Ising model on the hexagonal lattice of chains, with J₁, J₂, J₃, J₄, J₆ and J₆′

The infinite hexagonal lattice of chains consists of the integer points (x, y, z), with metric R² = 3x² + 3xy + 3y² + 2z². Each site has a spin σ = ±1, and H = Σ J σᵢσⱼ, counting each pair once, with couplings labelled by symmetry class.

class | R² | example | pairs per site
1 | 2 | (0,0,0) to (0,0,1) | 1
2 | 3 | (0,0,0) to (1,0,0) | 3
3 | 5 | (0,0,0) to (1,0,1) | 6
4 | 8 | (0,0,0) to (0,0,2) | 1
6 | 11 | (0,0,0) to (1,0,2), Δz = ±2 | 6
6′ | 11 | (0,0,0) to (1,1,1), Δz = ±1 | 6

Bound the ground-state energy per site, E₀, for (J₁, J₂, J₃, J₄, J₆, J₆′) = (10, 7, 2, 3, −1, 1), (3, 1, 1, −1, 1, −1), (3, −2, 1, 1, 1, −1), (−3, 2, −1, 1, 1, 1) and (12, 13, 10, 10, 8, −7).

With spatial averages C = ⟨σᵢσⱼ⟩, the energy per site is E = J₁C₁ + 3J₂C₂ + 6J₃C₃ + J₄C₄ + 6J₆C₆ + 6J₆′C₆′. An inequality that holds in every state of a small cluster can be averaged over all the cluster's symmetry images. That makes it a linear constraint on these moments in any configuration, periodic or not. Below, a, b, c, … are the values on a cluster's sites, in order, and brackets give the classes of their pairs. Each step adds a constraint that the last optimum violates, and minimizes E again. The steps were picked from a wider search, with the final certificate known.

For (10, 7, 2, 3, −1, 1), E = 10C₁ + 21C₂ + 12C₃ + 3C₄ − 6C₆ + 6C₆′. Term by term, E ≥ −58 at the moments (C₁, C₂, C₃, C₄, C₆, C₆′) = (−1, −1, −1, −1, 1, −1).
On the right triangle a (0,0,0), b (1,0,0), c (0,0,1) [ac in class 1; ab in 2; bc in 3], ⟨(a+b+c)²⟩ = 3 + 2C₁ + 2C₂ + 2C₃ ≥ 1, as the sum is odd, so L₁ = 1 + C₁ + C₂ + C₃ ≥ 0. It was −2 at the last optimum; now linear programming gives E ≥ −38 at (1, −1, −1, −1, 1, −1).
On the equilateral triangle a (0,0,0), b (1,0,0), c (0,1,0) [all pairs in class 2], (a+b+c)² ≥ 1 gives L₂ = 1 + 3C₂ ≥ 0. It was −2; now E ≥ −92/3 at (1/3, −1/3, −1, −1, 1, −1).
On (0,0,0), (1,1,1), (0,0,2) [ac in 4; ab, bc in 6′], (a+b+c)² ≥ 1 gives L₃ = 1 + C₄ + 2C₆′ ≥ 0. It was −2; now E ≥ −74/3 at (1/3, −1/3, −1, −1, 1, 0).
On (0,0,0), (0,1,0), (1,0,2) [ab in 2; ac, bc in 6], (a+b−c)² ≥ 1 gives L₄ = 1 + C₂ − 2C₆ ≥ 0. It was −4/3; now E ≥ −62/3 at (1/3, −1/3, −1, −1, 1/3, 0).
On (0,0,0), (0,1,0), (1,0,1) [ab in 2; ac, bc in 3], (a+b+c)² ≥ 1 gives L₅ = 1 + C₂ + 2C₃ ≥ 0. It was −4/3; now E ≥ −58/3 at (−1/3, −1/3, −1/3, −1, 1/3, 0).
On (0,0,0), (0,0,1), (0,0,2) [ab, bc in 1; ac in 4], (a+b+c)² ≥ 1 gives L₆ = 1 + 2C₁ + C₄ ≥ 0. It was −2/3, but (−1/3, −1/3, −1/3, −1/3, 1/3, −1/3) still reaches −58/3.
On a (0,0,0), b (1,0,0), c (0,1,0), d (0,0,1), e (1,0,1) [ad, be in 1; ab, ac, bc, de in 2; ae, bd, cd, ce in 3], ⟨(a+b+c+d+e)²⟩ = 5 + 4C₁ + 8C₂ + 8C₃ ≥ 1, so L₇ = 1 + C₁ + 2C₂ + 2C₃ ≥ 0. It was −2/3; now E ≥ −18 at (−1, −1/3, 1/3, 1, 1/3, −1).
On a (0,0,0), b (1,0,0), c (0,1,0), d (0,0,2), e (1,0,2) [ab, ac, bc, de in 2; ad, be in 4; ae, bd, cd, ce in 6], ⟨(a+b+c−d−e)²⟩ = 5 + 8C₂ − 4C₄ − 8C₆ ≥ 1, so L₈ = 1 + 2C₂ − C₄ − 2C₆ ≥ 0. It was −4/3; now E ≥ −46/3 at (−1/3, −1/3, 0, −1/3, 1/3, −1/3).
The certificate is E + 46/3 = (4/3)L₂ + 3L₃ + L₄ + 2L₆ + 6L₇ + 2L₈, in which no term is negative. From above, a search of periodic cells suggests σ = −1 only where 2x − 2y − z ≡ 0, 1, 4 mod 6 (6-site cell). Per cell 4 of 6, 12 of 18, 18 of 36, 4 of 6, 12 of 36 and 24 of 36 pairs are antiparallel, which matches the optimum, so E₀ = −46/3.
Relative to the ordering energy (a uniformly random configuration’s energy minus this one’s), 46/3, the gap went 278%, 148%, 100%, 61%, 35%, 26%, 26%, 17%, 0, and dropping one constraint reopens it to 17% (L₂), 30% (L₃), 4.3% (L₄), 17% (L₆), 26% (L₇) or 17% (L₈). For general couplings the multipliers are (6J₂ + 2J₄ + 6J₆ − J₁ − 9J₃ − 6J₆′)/6 on L₂, 3J₆′ on L₃, (3J₃ + 2J₄ − J₁ − 6J₆ − 6J₆′)/2 on L₄, (J₁ − 3J₃)/2 on L₆, 3J₃ on L₇ and (J₁ − 3J₃ − 2J₄ + 6J₆′)/2 on L₈. Varying J₄ alone, the proof holds for 2 ≤ J₄ ≤ 5. Below 2 the structure is beaten by σ = −1 only where 2x − 2y + 3z ≡ 0, 1, 2 mod 6 (6-site cell), with moments (−1, −1/3, 1/3, 1, −1/3, −1).

For (3, 1, 1, −1, 1, −1), E = 3C₁ + 3C₂ + 6C₃ − C₄ + 6C₆ − 6C₆′. With L₁ to L₈, E ≥ −19 at (−1, 1, −1, 1, −1, 1).
On (0,0,0), (0,1,1), (1,0,2) [ab, bc in 3; ac in 6], (a+b+c)² ≥ 1 gives L₉ = 1 + 2C₃ + C₆ ≥ 0. It was −2; now E ≥ −16 at (−1, 0, 0, 1, −1, 1).
On the sites of L₄, (a+b+c)² ≥ 1 gives L₁₀ = 1 + C₂ + 2C₆ ≥ 0. It was −1; now E ≥ −71/5 at (−1, 1/5, −1/5, 1, −3/5, 1).
On (0,0,0), (0,0,1), (1,0,2) [ab in 1; bc in 3; ac in 6], (a+b+c)² ≥ 1 gives L₁₁ = 1 + C₁ + C₃ + C₆ ≥ 0. It was −4/5; now E ≥ −137/11 at (−3/11, −1/11, −3/11, 1, −5/11, 1).
On the tetrahedron a (0,0,1), b (0,0,0), c (2,−1,1), d (1,1,0) [ab in 1; bc, cd, da in 6′], one of a ≠ b, b = c, c = d, d = a must fail. Their failure rates obey (1 + C₁)/2 + 3(1 − C₆′)/2 ≥ 1, or L₁₂ = 2 + C₁ − 3C₆′ ≥ 0. It was −14/11; now E ≥ −109/11 at (−3/11, −1/11, −3/11, 1, −5/11, 19/33).
On a (0,0,0), b (1,0,0), c (0,0,1), d (1,0,1), e (0,1,2) [ac, bd in 1; ab, cd in 2; ad, bc, ce, de in 3; ae, be in 6], ⟨(a+b+c+d+e)²⟩ = 5 + 4C₁ + 4C₂ + 8C₃ + 4C₆ ≥ 1, so L₁₃ = 1 + C₁ + C₂ + 2C₃ + C₆ ≥ 0. It was −4/11; now E ≥ −29/3 at (1/3, −1/3, −1/3, 1, −1/3, 7/9).
The certificate is E + 29/3 = (1/3)L₇ + 2L₉ + (5/3)L₁₀ + 2L₁₂ + (2/3)L₁₃ + (1 − C₄). Take σ = −1 only where x − y + 3z ≡ 0, 1, 4 mod 6 (6-site cell). Per cell 2 of 6, 12 of 18, 24 of 36, 0 of 6, 24 of 36 and 4 of 36 pairs are antiparallel, which matches the optimum, so E₀ = −29/3.
Relative to the ordering energy, 29/3, the gap went 97%, 66%, 47%, 29%, 2.5%, 0, and dropping one constraint reopens it to 34% (L₉), 21% (L₁₀), 22% (L₁₂) or 2.5% (L₁₃). Dropping just L₇ costs nothing. The simpler choice of σ = +1 only where x − y ≡ 0 mod 3 (3-site cell) has moments (1, −1/3, −1/3, 1, −1/3, 1), so the certificate's nonzero terms are L₇ = 2/3 and L₁₃ = 2/3, and it lies (1/3)·(2/3) + (2/3)·(2/3) = 2/3 above the lower bound.

For (3, −2, 1, 1, 1, −1), E = 3C₁ − 6C₂ + 6C₃ + C₄ + 6C₆ − 6C₆′. With L₁ to L₁₃, E ≥ −17 at (0, 1, 0, −1, −1, 2/3).
On (0,0,0), (1,0,0), (1,1,1) [ab in 2; bc in 3; ac in 6′], (b+c−a)² ≥ 1 gives L₁₄ = 1 − C₂ + C₃ − C₆′ ≥ 0. It was −2/3; now E ≥ −27/2 at (−1/2, 1, 1/2, 0, −1, 1/2).
On the sites of L₉, (a−b+c)² ≥ 1 gives L₁₅ = 1 − 2C₃ + C₆ ≥ 0. It was −1; now E ≥ −13 at (0, 1, 0, −1, −1, 0).
The certificate is E + 13 = L₆ + L₁₁ + 6L₁₄ + (1/2)L₁₅ + (9/2)(1 + C₆). Take σ = −1 only where z ≡ 0, 1 mod 4 (4-site cell). Per cell 2 of 4, 0 of 12, 12 of 24, 4 of 4, 24 of 24 and 12 of 24 pairs are antiparallel, which matches the optimum, so E₀ = −13.
Relative to the ordering energy, 13, the gap went 31%, 3.8%, 0, and dropping one constraint reopens it to 7.7% (L₁₁), 31% (L₁₄) or 3.8% (L₁₅). Dropping just L₆ costs nothing. For general couplings the multipliers are J₄ on L₆, J₁ − 2J₄ on L₁₁, −6J₆′ on L₁₄, (J₁ − 6J₃ − 2J₄ − 6J₆′)/2 on L₁₅, 6J₆′ − 3J₂ on (1 − C₂) and (6J₃ + 6J₄ + 12J₆ + 6J₆′ − 3J₁)/2 on (1 + C₆). Varying J₃ alone, the proof holds for −1/2 ≤ J₃ ≤ 7/6.

For (−3, 2, −1, 1, 1, 1), E = −3C₁ + 6C₂ − 6C₃ + C₄ + 6C₆ + 6C₆′. With L₁ to L₁₅, E ≥ −14 at (1, −1/3, 1/3, 1, −1/3, −1).
On the sites of L₁₁, (a−b+c)² ≥ 1 gives L₁₆ = 1 − C₁ − C₃ + C₆ ≥ 0. It was −2/3; now E ≥ −12 at (1/3, −1/3, 1/3, 1, −1/3, −1).
On the sites of L₁₂, one of a = b, b ≠ c, c ≠ d, d ≠ a must fail. Their failure rates obey (1 − C₁)/2 + 3(1 + C₆′)/2 ≥ 1, or L₁₇ = 2 − C₁ + 3C₆′ ≥ 0. It was −4/3; now E ≥ −92/9 at (1/3, −1/3, 1/3, 1/9, −1/3, −5/9).
On the sites of L₁₃, ⟨(a+b−c−d+e)²⟩ = 5 − 4C₁ + 4C₂ − 8C₃ + 4C₆ ≥ 1, so L₁₈ = 1 − C₁ + C₂ − 2C₃ + C₆ ≥ 0. It was −2/3; now E ≥ −82/9 at (−1/3, −1/3, 1/3, 5/9, −1/3, −7/9).
On a (0,0,−1), b (2,−1,0), c (0,0,0), d (1,1,0), e (0,0,1) [ac, ce in 1; ae in 4; bc, bd, cd in a further class 5, with R² = 9; ab, ad, be, de in 6′], ⟨(2a+2b−c+2d+e)²⟩ = 14 − 6C₁ + 4C₄ + 24C₆′, so L₁₉ = 7 − 3C₁ + 2C₄ + 12C₆′ ≥ 0. It was −2/9; now E ≥ −9 at (−1/3, −1/3, 1/3, 1/2, −1/3, −3/4).
On (0,1,0), (1,2,0), (2,0,1) [ab in 5; ac, bc in 6′], (a+b+c)² ≥ 1 gives 1 + 2C₆′ + C₅ ≥ 0. On the sites of L₁₉, ⟨(a+b−c+d+e)²⟩ = 5 − 4C₁ + 2C₄ + 8C₆′ − 2C₅ ≥ 1, so 2 − 2C₁ + C₄ + 4C₆′ − C₅ ≥ 0. Adding these two cancels C₅ and leaves L₂₀ = 3 − 2C₁ + C₄ + 6C₆′ ≥ 0. It was −1/3; now E ≥ −26/3 at (−1/3, −1/3, 1/3, 1/3, −1/3, −2/3).
The certificate is E + 26/3 = (7/6)L₂ + (3/2)L₁₀ + 2L₁₅ + L₁₈ + L₂₀. Take σ = −1 only at (0,0,0), (2,0,0), (0,1,0), (0,0,1), (1,0,1), (0,2,1), with periods (0,0,2), (1,1,0), (3,−3,0) (12-site cell). Per cell 8 of 12, 24 of 36, 24 of 72, 0 of 12, 48 of 72 and 64 of 72 pairs are antiparallel, and the moments are (−1/3, −1/3, 1/3, 1, −1/3, −7/9), so E₀ = −26/3.
Relative to the ordering energy, 26/3, the gap went 62%, 38%, 18%, 5.1%, 3.8%, 0, and dropping one constraint reopens it to 6.7% (L₂), 12% (L₁₀), 15% (L₁₅), 7.7% (L₁₈) or 3.8% (L₂₀). The simpler choice of σ = −1 only where 2x − 2y + 3z ≡ 0, 1, 2 mod 6 (6-site cell) has moments (−1, −1/3, 1/3, 1, −1/3, −1), so the certificate's nonzero term is L₁₈ = 2/3, and it lies 2/3 above the lower bound.

For (12, 13, 10, 10, 8, −7), E = 12C₁ + 39C₂ + 60C₃ + 10C₄ + 48C₆ − 42C₆′. With L₁ to L₂₀, E ≥ −89 at (1, −1/3, −1/3, −1, −1/3, 1).
On the sites of L₃, (a−b+c)² ≥ 1 gives L₂₁ = 1 + C₄ − 2C₆′ ≥ 0. It was −2; now E ≥ −649/9 at (1/3, −1/3, −1/3, 5/9, −1/3, 7/9).
On (0,1,0), (1,2,0), (2,0,1) [ab in 5; ac, bc in 6′], (a+b−c)² ≥ 1 gives 1 − 2C₆′ + C₅ ≥ 0. On the sites of L₁₉, ⟨(a−b+c−d+e)²⟩ = 5 + 4C₁ + 2C₄ − 8C₆′ − 2C₅ ≥ 1, so 2 + 2C₁ + C₄ − 4C₆′ − C₅ ≥ 0. Adding these two cancels C₅ and leaves L₂₂ = 3 + 2C₁ + C₄ − 6C₆′ ≥ 0. It was −4/9; now E ≥ −209/3 at (1/3, −1/3, −1/3, 1/3, −1/3, 2/3).
On a (0,0,0), b (1,0,0), c (0,1,0), d (0,0,1), e (1,0,1), f (0,1,1), g (0,0,2), k (1,0,2), l (0,1,2) [ad, be, cf, dg, ek, fl in 1; ab, ac, bc, de, df, ef, gk, gl, kl in 2; ae, af, bd, bf, cd, ce, dk, dl, eg, el, fg, fk in 3; ag, bk, cl in 4; ak, al, bg, bl, cg, ck in 6], ⟨(a+b+c+d+e+f+g+k+l)²⟩ = 9 + 12C₁ + 18C₂ + 24C₃ + 6C₄ + 12C₆ ≥ 1, so L₂₃ = 4 + 6C₁ + 9C₂ + 12C₃ + 3C₄ + 6C₆ ≥ 0. It was −2; now E ≥ −625/9 at (5/9, −1/3, −1/3, 5/9, −1/3, 7/9).
The certificate is E + 625/9 = (29/3)L₂ + (88/3)L₉ + 9L₁₀ + 4L₂₁ + (17/3)L₂₂ + (1/9)L₂₃. Take σ = +1 only at (0,0,0), (0,0,1), (0,1,1), (0,0,2), with periods (2,−1,−1), (1,1,1), (1,−2,1) (9-site cell). Per cell 2 of 9, 18 of 27, 36 of 54, 2 of 9, 36 of 54 and 6 of 54 pairs are antiparallel, which matches the optimum, so E₀ = −625/9.
Relative to the ordering energy, 625/9, the gap went 28%, 3.8%, 0.32%, 0, and dropping one constraint reopens it to 3.2% (L₉), 6.1% (L₁₀), 5.1% (L₂₁), 2.7% (L₂₂) or 0.32% (L₂₃). Dropping just L₂ costs nothing. As C₆ = −1/3 − (1/6)L₂ + (1/2)L₁₀, any configuration within ε of E₀ has −1/3 − (1/58)ε ≤ C₆ ≤ −1/3 + (1/18)ε.

The searches whose results were kept took 0.2 s, with candidate clusters and inequalities already listed.